Proving the ground-state spin of a seven-site cluster with 11 bonds as a site energy varies

The seven sites have one orbital each, and the 11 bonds are 1–2–…–7, 1–5, 1–7, 3–5, 4–7 and 5–7. The Hamiltonian is H = −t Σ hᵢⱼ + U Σ nᵢ↑nᵢ↓ + V Σ (nᵢ − 1)(nⱼ − 1), where hᵢⱼ = Σσ (c†ᵢσ cⱼσ + h.c.) hops along a bond. Here t = 1, U = 12 and V = 2 on the bonds, so energies are in units of t.

Let H(λ) be this Hamiltonian with the energy of site 2 raised by λ. E(S) is the finite model's lowest energy with four electrons and total spin S. Which spin is lowest at each point of 2 ≤ λ ≤ 6?

Lower bounds are rounded down, intervals where the spin is proved are rounded inwards, and those that contain a crossing outwards. Percentages come from the printed intervals.

Values on a grid prove nothing in between, but each E is a minimum of functions linear in λ, and so is concave. It therefore lies above the chord through any two lower bounds, between their points, and below the straight line ⟨H(λ)⟩ of any one trial state, whose slope is that state's occupation of the shifted sites. The lower bounds below come from verified Cholesky factorizations (the numbers of multiplets are 196 for S = 0 and 210 for S = 1; 0.2 s in all), and the lines from the lowest state at each point, rounded upwards.

λ | E(0) ≥ | line above E(0) | E(1) ≥ | line above E(1) | other spins ≥
2 | −3.9473 | −4.1785 + 0.1157λ | −4.0236 | −4.3601 + 0.1683λ | −2.1405
4 | −3.8019 | −3.9854 + 0.046λ | −3.8128 | −4.0728 + 0.0651λ | −1.8841
4.6 | −3.7770 | −3.9487 + 0.0374λ | −3.7779 | −4.0174 + 0.0521λ | −1.8436
5 | −3.7630 | −3.9274 + 0.033λ | −3.7584 | −3.9858 + 0.0455λ | −1.8213
6 | −3.7344 | −3.8831 + 0.0248λ | −3.7193 | −3.9207 + 0.0336λ | −1.7774

The lines above E(1) from λ = 2 and 4 meet at λ ≈ 2.784, at a height of −3.8916. The nearest rival chord, under E(0), is at −3.8903 there and clears both ends too, so S = 1 on that whole interval. Between λ = 4 and 4.6, the chord under E(0) minus the line −4.0728 + 0.0651λ above E(1) goes from 0.0105 to −0.00366, which gives S = 1 from 4 up to 4.444. Between λ = 5 and 4.6, the chord under E(1) minus the line −3.9274 + 0.033λ above E(0) goes from 0.0040 to −0.0023, which gives S = 0 from 5 down to 4.747. The points were chosen one at a time, each near the middle of a long stretch that was still open. Using every interval's chords and the lines from its two ends, they decide this much:

point added | proved | share of the range left open
2 and 6 | S = 1 on (2, 2.66); S = 0 on (5.71, 6) | 76%
4 | S = 1 on (2, 4.33); S = 0 on (5.32, 6) | 25%
5 | S = 1 on (2, 4.4); S = 0 on (4.82, 6) | 11%
4.6 | S = 1 on (2, 4.64); S = 0 on (4.71, 6) | 1.8%

The triplet and the singlet cross somewhere in 4.64 ≤ λ ≤ 4.71. At λ = 4.6 their lines' slopes are 0.0521 and 0.0374, so raising λ favours the singlet.